A waveguide of width 4 with two bulges

x | 0 | 4 | 10 | 11 | 13 | 16 | 19 | 21 | 27 | 28 | 32 | 33 | 35
ceiling | 4 | 5 | 7 | 7 | 4 | 2 | 2 | 4 | 4 | 2 | 5 | 8 | 4
floor | 0 | 0 | 0 | 0 | 0 | 0 | 0 | 0 | 0 | 0 | 0 | 0 | 0

Two hard walls run straight between these heights, and level beyond them. Bound the eigenvalues λₙ of −∇² below the continuum.

Bounds are rounded outwards (lower ones down, upper ones up), and all levels with the potential V are rounded down. Gaps and percentages come from the printed numbers.

The continuum's edge is π²/16 = 0.6168503. A cross-section of width w costs at least V = π²/w², so the lowest level of −f″ + Vf is a lower bound. Trial states f(x) times the local transverse ground state instead see W = V + (π²(a² + ab + b²)/3 + (a − b)²/4)/w², where a and b are the floor's and ceiling's slopes. So every level of −f″ + Wf is an upper bound (Born–Huang).

x | w | a, b | Ww²
0 to 4 | 4 to 5 | 0, 1/4 | 49π²/48 + 1/64 = 10.09
4 to 10 | 5 to 7 | 0, 1/3 | 28π²/27 + 1/36 = 10.26
10 to 11 | 7 | 0, 0 | π² = 9.870
11 to 13 | 7 to 4 | 0, −3/2 | 7π²/4 + 9/16 = 17.83
13 to 16 | 4 to 2 | 0, −2/3 | 31π²/27 + 1/9 = 11.44
16 to 19 | 2 | 0, 0 | π² = 9.870
19 to 21 | 2 to 4 | 0, 1 | 4π²/3 + 1/4 = 13.41
21 to 27 | 4 | 0, 0 | π² = 9.870
27 to 28 | 4 to 2 | 0, −2 | 7π²/3 + 1 = 24.03
28 to 32 | 2 to 5 | 0, 3/4 | 19π²/16 + 9/64 = 11.86
32 to 33 | 5 to 8 | 0, 3 | 4π² + 9/4 = 41.73
33 to 35 | 8 to 4 | 0, −2 | 7π²/3 + 1 = 24.03

At the energy edge − κ², the solution that decays on the left starts with f′/f = κ. By Sturm, a level lies lower exactly if f has a node or ends with f′/f < −κ. In unit steps, integrate with each step's least V at κ = 0.57, and with its largest W at κ = 0.49. The integration carries unrounded values.

to x | w there | least V | f′/f | largest W | f′/f
1 | 17/4 | 0.546 | 0.527 | 0.631 | 0.499
2 | 9/2 | 0.487 | 0.475 | 0.559 | 0.456
3 | 19/4 | 0.437 | 0.423 | 0.498 | 0.398
4 | 5 | 0.395 | 0.371 | 0.447 | 0.336
5 | 16/3 | 0.347 | 0.311 | 0.411 | 0.277
6 | 17/3 | 0.307 | 0.249 | 0.361 | 0.204
7 | 6 | 0.274 | 0.185 | 0.320 | 0.121
8 | 19/3 | 0.246 | 0.117 | 0.285 | 0.023
9 | 20/3 | 0.222 | 0.040 | 0.256 | −0.100
10 | 7 | 0.201 | −0.051 | 0.231 | −0.283
11 | 7 | 0.201 | −0.152 | 0.201 | −0.672
12 | 11/2 | 0.201 | −0.292 | 0.590 | −1.273
13 | 4 | 0.326 | −0.362 | 1.115 | node
14 | 10/3 | 0.617 | −0.102 | 1.030 | –
15 | 8/3 | 0.888 | 0.436 | 1.609 | –
16 | 2 | 1.388 | 0.946 | 2.861 | –
17 | 2 | 2.467 | 1.442 | 2.467 | –
18 | 2 | 2.467 | 1.473 | 2.467 | –
19 | 2 | 2.467 | 1.475 | 2.467 | –
20 | 3 | 1.097 | 0.973 | 3.352 | –
21 | 4 | 0.617 | 0.674 | 1.490 | –
22 | 4 | 0.617 | 0.601 | 0.617 | –
23 | 4 | 0.617 | 0.580 | 0.617 | –
24 | 4 | 0.617 | 0.573 | 0.617 | –
25 | 4 | 0.617 | 0.571 | 0.617 | –
26 | 4 | 0.617 | 0.570 | 0.617 | –
27 | 4 | 0.617 | 0.570 | 0.617 | –
28 | 2 | 0.617 | 0.570 | 6.007 | –
29 | 11/4 | 1.305 | 0.935 | 2.965 | –
30 | 7/2 | 0.806 | 0.763 | 1.568 | –
31 | 17/4 | 0.546 | 0.586 | 0.968 | –
32 | 5 | 0.395 | 0.437 | 0.657 | –
33 | 8 | 0.154 | 0.201 | 1.669 | –
34 | 6 | 0.154 | 0.047 | 0.667 | –
35 | 4 | 0.274 | 0.027 | 1.502 | –

The first ends above −0.57 with no node, so no level is below 0.2919. The second has a node, so λ₁ ≤ 0.3768. These and finer steps give these levels, where with V only the first is a bound:

step | levels with V | with W
1 | 0.3012, 0.4029, 0.4796 | 0.3722, 0.5762
1/4 | 0.3149, 0.4510, 0.5007 | 0.3537, 0.5524
1/32 | 0.3194, 0.4687, 0.5073 | 0.3489, 0.5459

Cutting off a lead 1.5 widths down with a Robin wall of coefficient κ leaves a tail that costs at least its threshold minus κ². So λₙ is at least the smaller of that and the cut region's n-th level, which finite elements bound by Lehmann–Goerisch. The same functions, with tails that decay at the rate κ, give upper bounds. Binding is the edge minus the upper bound.

n | κ | lower | upper | binding/edge | gap/binding
1 | 0.525 | 0.341161 | 0.341162 | 44.7% | 0.00036%
2 | 0.2874 | 0.534233 | 0.534234 | 13.4% | 0.0012%
3 | 0.2208 | 0.568047 | 0.568062 | 7.91% | 0.031%

Neumann cuts at x = 0 and 35 leave level 4 at or above 0.7010, so exactly three levels lie below the edge. Of the binding energies of the first three, in steps of 1/32, V gives 108%, 179% and 225%, and W gives 97%, 86% and nothing.